Ground-state bootstrap of a double well coupled to three harmonic modes

On the whole of ℝ⁴, with ħ = 1, H = ½(p_x² + p_y² + p_z² + p_w²) + V and
  V = (x² − 2)² + (y − x/2)² + 3(z − x²/4)² + (w − x/2)².
Bound the ground energy E₀ on both sides.

Bounds, including derived ones, are rounded outwards (lower ones down, upper ones up). Widths, growth factors and percentages come from the printed numbers, and keep two significant digits.

Expanded, V = 1.1875x⁴ − 1.5x²z − 3.5x² − xy − xw + y² + 3z² + w² + 4. The ground state is invariant under (x, y, w) → (−x, −y, −w) and (y, w) → (w, y). The partial derivatives of V are
  V_x = 4.75x³ − 3xz − 7x − y − w
  V_y = −x + 2y
  V_z = −1.5x² + 6z
  V_w = −x + 2w
Stationarity, ⟨[H, O]⟩ = 0, gives
  O = xp_x: ⟨p_x²⟩ = 4.75⟨x⁴⟩ − 3⟨x²z⟩ − 7⟨x²⟩ − ⟨xy⟩ − ⟨xw⟩
  O = yp_y: ⟨p_y²⟩ = −⟨xy⟩ + 2⟨y²⟩
  O = zp_z: ⟨p_z²⟩ = −1.5⟨x²z⟩ + 6⟨z²⟩
  O = p_z: −1.5⟨x²⟩ + 6⟨z⟩ = 0
  O = xp_y − yp_x: −4.75⟨x³y⟩ + 3⟨xyz⟩ − ⟨x²⟩ + 9⟨xy⟩ + ⟨y²⟩ + ⟨yw⟩ = 0
  O = xp_w − wp_x: −4.75⟨x³w⟩ + 3⟨xzw⟩ − ⟨x²⟩ + 9⟨xw⟩ + ⟨yw⟩ + ⟨w²⟩ = 0
So E₀ = ⟨ε⟩, with ε = 3.5625x⁴ − 3.75x²z − 7x² − 2xy − 2xw + 2y² + 6z² + 2w² + 4.

Every state has ⟨O†O⟩ ≥ 0, and the ground state also has ⟨O†[H, O]⟩ ≥ 0, as O cannot lower its energy. For O = ∂_x + W, with a polynomial W, these are ⟨P⟩ ≥ 0 and ⟨N⟩ ≥ 0, where
  P = xV_x + W² − W_x, N = ½V_xx − 2WV_x + 0.5|∇W|², and likewise in the other variables.

From below:
  O = ∂_x + 0.7x − 0.5y − 0.5w: P₁ = 4.75x⁴ − 3x²z − 6.51x² − 1.7xy − 1.7xw + 0.25y² + 0.5yw + 0.25w² − 0.7
  O = ∂_y − 0.5x + 1.3y − 0.1w: P₂ = 0.25x² − 2.3xy + 0.1xw + 3.69y² − 0.26yw + 0.01w² − 1.3
  O = ∂_z + 2.4z − 0.6x²: P₃ = 0.36x⁴ − 4.38x²z + 11.76z² − 2.4
  O = ∂_w − 0.5x − 0.1y + 1.3w: P₄ = 0.25x² + 0.1xy − 2.3xw + 0.01y² − 0.26yw + 3.69w² − 1.3
  ε − 0.5P₁ − 0.5P₂ − 0.5P₃ − 0.5P₄ = 1.0075x⁴ − 0.06x²z − 3.995x² − 0.05xy − 0.05xw + 0.025y² + 0.01yw + 0.12z² + 0.025w² + 6.85
This equals 2.7 + Σ vᵀGv, where the positive pivots of G's Gaussian elimination show that it is a sum of squares:
  v = (z, x², 1), G = [0.12, −0.03, 0; −0.03, 1.0075, −2.02; 0, −2.02, 4.15], pivots ≈ 0.12, 1.0, 0.070
  v = (w, y, x), G = [0.025, 0.005, −0.025; 0.005, 0.025, −0.025; −0.025, −0.025, 0.045], pivots ≈ 0.025, 0.024, 0.0033
Hence E₀ ≥ 2.7.

Give weight 1 to x and weight 2 to y, z, w and each momentum. Both conditions, for all O up to a total weight, and stationarity, for products of two such O, form a semidefinite program in the moments. Its least and greatest ⟨H⟩ bound E₀, and its duals are checked exactly. The width between the bounds is relative to the zero-point energy, E₀ − min V ≈ 4.61.

constraints | free moments | lower | upper | width | seconds
⟨V⟩ with position moments only | 8 | 0 | none | — | 0.01
weight 2, without ⟨O†[H, O]⟩ ≥ 0 | 7 | 2.84 | none | — | 0.02
weight 2 (10 operators) | 7 | 2.84 | 5.80 | 0.64 | 0.05
weight 3 (18 operators) | 18 | 4.38 | 5.70 | 0.29 | 0.08
weight 4 (54 operators) | 46 | 4.6096 | 4.642 | 0.0070 | 0.6
weight 5 (90 operators) | 111 | 4.61121 | 4.626 | 0.0032 | 2
weight 6 (210 operators) | 213 | 4.61138067 | 4.61138163 | 2.1×10⁻⁷ | 62

Trial states give E₀ ≤ 4.73 (Hartree product) and E₀ ≤ 4.611452 (26 oscillator states a variable). The bootstrap's upper bound passes the first at weight 4.

With constraints left out at weight 5, each bound's distance from the opposite end of the best interval, [4.61138067, 4.61138163], grows by the factor in brackets:

restriction | lower | upper
momenta appear in no product | 4.12 (×2900) | 5.70 (×74)
no product of two momenta | 4.6054 (×35) | 4.686 (×5.1)
no O above weight 2 mixes variables | 4.527 (×490) | 4.83 (×15)
no O above weight 2 mixes three variables | 4.61106 (×1.9) | 4.631 (×1.3)
⟨O†[H, O]⟩ ≥ 0 only to weight 4, stationarity kept | 4.6096 (×10) | 4.642 (×2.1)

The same constraints bound other means. The further columns are uncertified.

mean of | certified at weight 5 | a loose optimum at weight 2, without ⟨O†[H, O]⟩ ≥ 0 | Hartree product state
z | [0.4079, 0.4144] | 0.50 | 0.42
x² | [1.631, 1.658] | 2.011 | 1.69
y² | [0.718, 0.732] | 0.76 | 0.74
z² | [0.3886, 0.3933] | 0.46 | 0.38
xy | [0.748, 0.770] | 0.87 | 0.77
z²w² | [0.2921, 0.3001] | not fixed | 0.28
yw | [0.364, 0.379] | 0.41 | 0.39
x⁴ | [3.561, 3.636] | 4.045 | 3.66
p_x² | [1.705, 1.782] | 0.35 | 1.90

The loose optimum has ⟨x⁴⟩/⟨x²⟩² = 1.00, as if |x| took a single value, while the true ratio is in [1.295, 1.367]. O = x + 0.19y + 0.19w + 0.03xz − 0.13x³ has zero mean, ⟨O[H, O]⟩ ≤ 0.1748 and ⟨O²⟩ ≥ 1.3989, so E₁ − E₀ ≤ 0.125 (diagonalization gives 0.053). A Gaussian with variances 0.13, 0.35, 0.2 and 0.35, centred at (1.3, 0.63, 0.43, 0.63), gives E₀ ≤ 4.785, above the best upper bound by 3.8% of the zero-point energy.